Two electrons in a double well, in one dimension

Two electrons (ħ = m = 1) move in the continuum on the whole line, in the potential v(x) = −4 exp(−(x + 1.25)²/0.5625) − 5 exp(−(x − 1.25)²/0.5625). They have the softened Coulomb repulsion w(r) = 2/√(r² + 0.0625). E is the lowest singlet, and E′ the lowest triplet.

Bounds, including those on v, orbital energies and Onsager's cost, are rounded outwards (lower ones down, upper ones up). Gaps come from the printed numbers.

Cutting the line at ±5 with Neumann conditions can only lower E, and v ≥ −0.001 outside. With one or two electrons out there, their repulsion dropped and the rest bounded as below, the energy is at least −3.234 − 0.001 = −3.235 or −2 × 0.001 = −0.002. So a lower bound for |x| < 5 holds on the whole line, up to −3.235.

Inside the cuts, orbitals 1 to 4 have energies of at least −3.234, −2.454, −0.626, −0.092. Dropping w gives E ≥ −2 × 3.234 = −6.468.

Onsager: w is positive definite, so the two electrons with countercharges 0.5 and 0.6 at −1.25 and 1.25 have energy ≥ 0, self-terms included. In place of their repulsion, v gains 0.5w(|x + 1.25|) + 0.6w(|x − 1.25|), at a cost of ½(2 + 0.5² + 0.6²)w(0) + 0.3w(2.5) ≤ 10.679. The new levels inside the cuts give E ≥ 2 × 0.106 − 10.679 = −10.467, worse than dropping w.

A preliminary trial state gives E ≤ −4.85. Bazley's inequality w ≥ P[P(w + c)⁻¹P]⁻¹P − c holds for any projection P and shift c > 0. If P keeps the orbital products with energy under the cutoff −4.85 + c, all others stay at or above −4.85, and a finite matrix gives the bound. For the orbitals (1,1) alone, ⟨w⟩ ≈ 4.532 would become 1/0.23006 − 0.7 ≈ 3.647 at c = 0.7. The cutoff −4.15 keeps (1,1), (1,2) and (2,2), where 1/(w + 0.7) ≈ [[0.230, −0.039, −0.004], [−0.039, 0.647, 0.043], [−0.004, 0.043, 0.244]]. From unrounded entries and orbital energies, H becomes [[−2.777, 0.259, 0.034], [0.259, −4.809, −0.271], [0.034, −0.271, −1.468]], which gives −4.864. The best trial state's main configurations in the first eight orbitals have these uncertified weights.
orbitals | energy | in that matrix's lowest state | in the best trial state
(1,2) | −3.234 − 2.454 = −5.688 | 0.9782 | 0.9678
(1,1) | −2 × 3.234 = −6.468 | 0.0154 | 0.0151
(2,2) | −2 × 2.454 = −4.908 | 0.0064 | 0.0060
(1,3) | −3.234 − 0.626 = −3.860 | left out | 0.0060
(2,3) | −2.454 − 0.626 = −3.080 | left out | 0.0030
(1,4) | −3.234 − 0.092 = −3.326 | left out | 0.0015
all others | – | under 0.0005 | 0.0006

Rayleigh–Ritz with walls at ±5 gives upper bounds, and gaps are relative to w's effect, 1.62.
c | cutoff | Neumann states | lower | upper | gap | time
0.7 | −4.15 | 3 | −4.864 | −4.814 | 3.1% | 30 ms
2 | −2.85 | 8 | −4.8530 | −4.8494 | 0.22% | 30 ms
5 | 0.15 | 24 | −4.85223 | −4.85207 | 0.0099% | 40 ms
10 | 5.15 | 70 | −4.852196 | −4.852168 | 0.0017% | 50 ms
30 | 25.15 | 240 | −4.852189 | −4.852177 | 0.00074% | 0.097 s
At the fixed cutoff 5.15, c = 0.5 gives −4.852242, c = 5 gives −4.852207, c = 10 gives −4.852196 and c = 11 gives only the omitted states' 5.15 − 11 = −5.85. Altogether −4.852189 ≤ E ≤ −4.852177.

The same method encloses the other state.
state | bound without w (inside the cuts) | main orbitals and weight | lower | upper | minus E
lowest triplet | −5.688 | (1,2), 99% | −4.850454 | −4.850442 | [0.001723, 0.001747]

Other repulsions give:
w | E | E′ − E
0.2/√(r² + 0.0625) | [−6.02349, −6.02337] | [0.42187, 0.42201]
0.5/√(r² + 0.0625) | [−5.51413, −5.51401] | [0.04058, 0.04072]
1/√(r² + 0.0625) | [−5.26962, −5.26959] | [0.00678, 0.00683]
3/√(r² + 0.0625) | [−4.44860, −4.44858] | [0.00062, 0.00067]